First hole band in a continuum model of alternately twisted trilayer WSe₂ at 2.5°

Take a moiré period of 7.6 nm and a mass of 0.43 mₑ, rounded so that a wave p = (h, j), in reciprocal vectors 60° apart, costs 81|p|² = 81(h² + hj + j²) meV. Summing over g = (1, 0), (−1, 1), (0, −1), and with illustrative couplings, one valley's holes see −22 Σ cos(g·r + 145°) in layer 1, −44 Σ cos(g·r − 145°) in layer 2 and −22 Σ cos(g·r + 145°) in layer 3. Tunnelling out of layer 2 multiplies by −18 Σ exp(iq·r), over q = (−1/3, −1/3), (2/3, −1/3), (−1/3, 2/3). Bloch vector k has p = k + G + K in layers 1 and 3 and k + G − K in layer 2, with K = (1/3, 1/3). G is any reciprocal vector. With bands E₁(k) ≤ E₂(k) ≤ …, bound the first one's width W and the gap Δ = min E₂ − max E₁, and test whether the band is topological.

Bounds not marked as approximate are rounded outwards (lower ones down, upper ones up), scaled squared distances up and margins down. Percentages and bounds on W and Δ come from the printed numbers.

The potential is at least −119.7 and the tunnelling at most 76.4 in norm, so H ≥ 81|p|² − 196.1. Using that on the waves beyond a cutoff, in the Schur complement, gives a lower matrix to set against Ritz's. At Γ and ±K, combine each wave with its turns by 120°, which takes (1, 0) to (−1, 1), and by 240°, weighted by 1, ωᵐ and ω²ᵐ, with ω = exp(2πi/3). H conserves this rotation index m, and the waves with |p|² ≤ 1/3 give these small matrices:

k | m | layer: diagonal entry | size of coupling | lowest level ≤ | with more waves
Γ | 0 | 1: 27 − 22 cos 145° ≈ 45.02; 2: 27 − 44 cos 145° ≈ 63.04; 3: 27 − 22 cos 145° ≈ 45.02 | 36, 36 | 2.33 | [−1.30, −1.29]
Γ | 1 | 1: 27 − 22 cos 265° ≈ 28.92; 2: 27 − 44 cos 265° ≈ 30.83; 3: 27 − 22 cos 265° ≈ 28.92 | 18, 18 | 4.41 | [−6.48, −6.47]
Γ | 2 | 1: 27 − 22 cos 25° ≈ 7.06; 2: 27 − 44 cos 25° ≈ −12.88; 3: 27 − 22 cos 25° ≈ 7.06 | 18, 18 | −30.24 | [−39.89, −39.88]
K | 0 | 1: 27 − 22 cos 145° ≈ 45.02; 2: 0; 3: 27 − 22 cos 145° ≈ 45.02 | 18√3, 18√3 | −26.99 | [−45.15, −45.14]
K | 1 | 1: 27 − 22 cos 25° ≈ 7.061; 3: 27 − 22 cos 25° ≈ 7.061 | 0 | 7.07 | [−8.22, −8.21]
K | 2 | 1: 27 − 22 cos 265° ≈ 28.92; 3: 27 − 22 cos 265° ≈ 28.92 | 0 | 28.92 | [5.51, 5.52]
−K | 0 | 1: 0; 2: 27 − 44 cos 145° ≈ 63.04; 3: 0 | 18√3, 18√3 | −22.67 | [−28.36, −28.35]
−K | 1 | 2: 27 − 44 cos 25° ≈ −12.878 | – | −12.87 | [−37.71, −37.70]
−K | 2 | 2: 27 − 44 cos 265° ≈ 30.835 | – | 30.84 | [6.52, 6.53]

In the whole zone |k| ≤ 1/√3, and one lower matrix serves for all levels below −5 if the omitted waves lie higher:

waves | omitted waves at least | upper − lower for E₁ and E₂ at the corners
36 | 81(√(13/3) − 1/√3)² − 196.1 ≈ −13 | no bound
63 | 81(√(19/3) − 1/√3)² − 196.1 ≈ 109 | up to about 0.55
108 | 81(√(31/3) − 1/√3)² − 196.1 ≈ 367 | up to about 0.0037

The rotations and a mirror with complex conjugation leave 1/6 of the zone, a triangle with corners Γ = (0, 0), K′ = (2/3, −1/3) and K = (1/3, 1/3) (K′ is equivalent to −K). Cut it into cells, and let μ ≤ E₁ be the lower matrix's least eigenvalue. For any point c, μ − 81|k − c|² is concave in k, so its least value at the corners bounds the whole cell. With rounded entries, four triangles give E₁ ≥ −47.96:

corners | μ there | c | 81 × squared distance to c | least difference
Γ, (1/3, −1/6), (1/6, 1/6) | −39.89, −39.92, −42.43 | (0.17, 0.06) | 3.46, 3.33, 0.90 | −43.35
(1/6, 1/6), (1/3, −1/6), K | −42.43, −39.92, −45.16 | (0.33, 0.15) | 1.97, 8.04, 2.78 | −47.96
(1/3, −1/6), (1/2, 0), K | −39.92, −42.11, −45.16 | (0.33, 0.15) | 8.04, 2.10, 2.78 | −47.96
(1/3, −1/6), K′, (1/2, 0) | −39.92, −37.71, −42.11 | (0.45, −0.06) | 3.04, 5.06, 0.74 | −42.96

From above, freeze each cell's lowest state at its centre. Its energy is convex in k, so the corners prove E₁ ≤ −33.67:

corners | frozen state's energy there
Γ, (1/3, −1/6), (1/6, 1/6) | −37.18, −37.88, −39.51
(1/6, 1/6), (1/3, −1/6), K | −41.94, −33.94, −41.53
(1/3, −1/6), (1/2, 0), K | −33.67, −41.61, −41.80
(1/3, −1/6), K′, (1/2, 0) | −37.46, −34.61, −39.20

E₂ is bounded from below like E₁, after adding to the lower matrix a large multiple of the projector on the centre's lowest state, which has rank one. Conversely, E₁ ≤ −45.1495 at K, E₁ ≥ −37.7041 at −K and E₂ ≤ −28.3565 at −K, so Δ ≤ 9.3476 and W ≥ 7.4454. The slack is the distance to that, as a share of it. Now bisect the worst cell repeatedly, each half keeping its parent's bound if that is better. Here the corner values and distances aren't rounded.

triangles, at most | min E₁ ≥ | max E₁ ≤ | min E₂ ≥ | W ≤ | slack | time
4 | −47.94 | −33.67 | −29.09 | 14.27 | 92% | 0.3 s
16 | −45.18 | −37.53 | −28.36 | 7.65 | 2.7% | 1.2 s
64 | −45.1510 | −37.7026 | −28.3572 | 7.4484 | 0.040% | 3.0 s

So 7.4454 ≤ W ≤ 7.4484 and 9.3454 ≤ Δ ≤ 9.3476 meV. The band is isolated, with Δ/W ≥ 1.2, and has m = 2, 0 and 1 at Γ, K and −K. Up to sign, their sum is the Chern number modulo 3, so that is a multiple of 3, perhaps zero.

As the bias (half of which is added to layer 1, and half taken from the last layer) varies from its 0 meV, these are the lowest state's m and the least margin by which it lies below the next:

bias | Γ | K | −K
0 | 2, by 33 | 0, by 36 | 1, by 9.3
5 | 2, by 33 | 0, by 36 | 1, by 9.1
15 | 2, by 32 | 0, by 33 | 1, by 7.3
40 | 2, by 23 | 0, by 22 | 0, by 1.0
80 | 2, by 17 | 0, by 5.5 | 0, by 17

So bands 1 and 2 touch at −K between 15 and 40.